Six quantum particles joined as a network of 9 bonds: bounds from springs

Six distinguishable particles of mass 1, except that number 6 has mass 4, move in the two-dimensional continuum at zero total momentum. They are bonded along 12, 13, 14, 25, 26, 34, 36, 45, 56, and H = Σpᵢ²/2mᵢ + Σ_bonds v(r), with ħ = 1. Bound the ground-state energy E for v = ln r and v = r⁴.

Bounds are rounded outwards (lower ones down, upper ones up), and the constants in their formulas in the safe direction. Percentages come from the printed numbers.

If the kinetic energy is at least Σap², with each p conjugate to its bond, then E is at least the sum of the lowest levels e(a) of ap² + v. The naive split divides each particle's 1/2m equally among its bonds. Any springs kr²/2 on the bonds give a split that wastes nothing: if their ground state has ⟨r²⟩ = D on a bond, then a = kD²/2 and p = Σₗ⟨rₗ·r⟩pₗ/⟨r²⟩ (optimized Hall–Post). In the tables D, a and e are rounded down in turn, and sums count each bond of a row. For k = 1 the normal modes' z = ω² solve (z − 3)(z − 5)(4z³ − 31z² + 70z − 45) = 0, and are 1.11, 2.37, 3, 4.27, 5, so Σω = ΣD ≈ 8.628.
bonds | naive a | D | a
12, 45 | 1/6 + 1/6 = 1/3 | 1.06342 | 0.56543
13, 34 | 1/6 + 1/6 = 1/3 | 1.02196 | 0.52220
14 | 1/6 + 1/6 = 1/3 | 1.02456 | 0.52486
25 | 1/6 + 1/6 = 1/3 | 1.02456 | 0.52486
26, 56 | 1/6 + 1/24 = 5/24 | 0.79112 | 0.31293
36 | 1/6 + 1/24 = 5/24 | 0.82596 | 0.34110

For v = ln r, scaling gives e(a) ≥ 0.526508 + (ln a)/2. The best springs obey k ∝ 1/D, solved by iteration (0.05 s) and rounded.
bond | naive e | e at k = 1 | tuned k | D | a | e
12 (×2) | −0.0228 | 0.2414 | 0.67 | 1.2565 | 0.5288 | 0.2079
13 (×2) | −0.0228 | 0.2016 | 0.7 | 1.2026 | 0.5061 | 0.1859
14 | −0.0228 | 0.2041 | 0.68 | 1.2358 | 0.5192 | 0.1987
25 | −0.0228 | 0.2041 | 0.73 | 1.1530 | 0.4852 | 0.1649
26 (×2) | −0.2578 | −0.0544 | 1 | 0.8385 | 0.3515 | 0.0037
36 | −0.2578 | −0.0113 | 0.94 | 0.8921 | 0.3740 | 0.0347
Summing over bonds gives E ≥ −0.9102 (naive), 1.1741 (k = 1) and 1.1933 (tuned k). Parabolas α + 1.42 kr²/2 that touch v lie above it, so envelope theory gives Σα + Σω ≤ −4.9396 + 7.5653 × √1.42, and E ≤ 4.0755. A Gaussian with variances sD has ⟨H⟩ ≤ 1.8914/s + 4.5 ln s + 0.87852, so E ≤ 1.4782 at s = 0.42. Write it as exp(−ρ²/4s). Any function of this hyperradius ρ sees at most −0.75656∇² + 9 ln ρ − 9.0181 in 10 dimensions, the operator that reproduces those terms, so E ≤ 1.4056. A sum of 50 Gaussians reaches 1.3132 (13 s).
Thus 1.1933 ≤ E ≤ 1.3132. Relative to ⟨T⟩ = 4.5, the three splits fall short by 49%, 3.1% and 2.7%, and the envelope misses by 61%. Tuning the springs closes 14% of the gap left at k = 1.

For v = r⁴, scaling gives e(a) ≥ 2.34482 a^(2/3). The best springs obey k ∝ D, solved by iteration (0.05 s) and rounded.
bond | naive e | e at k = 1 | tuned k | D | a | e
12 (×2) | 1.127 | 1.6033 | 1 | 1.08226 | 0.58564 | 1.6413
13 (×2) | 1.127 | 1.5205 | 0.97 | 1.04738 | 0.53204 | 1.5395
14 | 1.127 | 1.5257 | 0.96 | 1.04131 | 0.52047 | 1.5171
25 | 1.127 | 1.5257 | 0.98 | 1.06092 | 0.55152 | 1.5769
26 (×2) | 0.824 | 1.0807 | 0.79 | 0.85620 | 0.28956 | 1.0262
36 | 0.824 | 1.1447 | 0.82 | 0.88749 | 0.32293 | 1.1036
Summing over bonds gives E ≥ 9.234 (naive), 12.6051 (k = 1) and 12.6116 (tuned k). Parabolas α + 2.66 kr²/2 that touch v lie below it, so envelope theory gives Σα + Σω ≥ −3.399 + 8.316 × √2.66, and E ≥ 10.163. A Gaussian with variances sD has ⟨H⟩ ≤ 2.0791/s + 72.004 s², so E ≤ 12.808 at s = 0.243. Functions of its hyperradius see at most −0.83164∇² + 0.60004 ρ⁴ in 10 dimensions, so E ≤ 12.739. A sum of 50 Gaussians reaches 12.679 (2.2 s).
Thus 12.6116 ≤ E ≤ 12.679. Relative to the best upper bound, the three splits fall short by 27%, 0.58% and 0.53%, and the envelope misses by 20%. Tuning the springs closes 9% of the gap left at k = 1.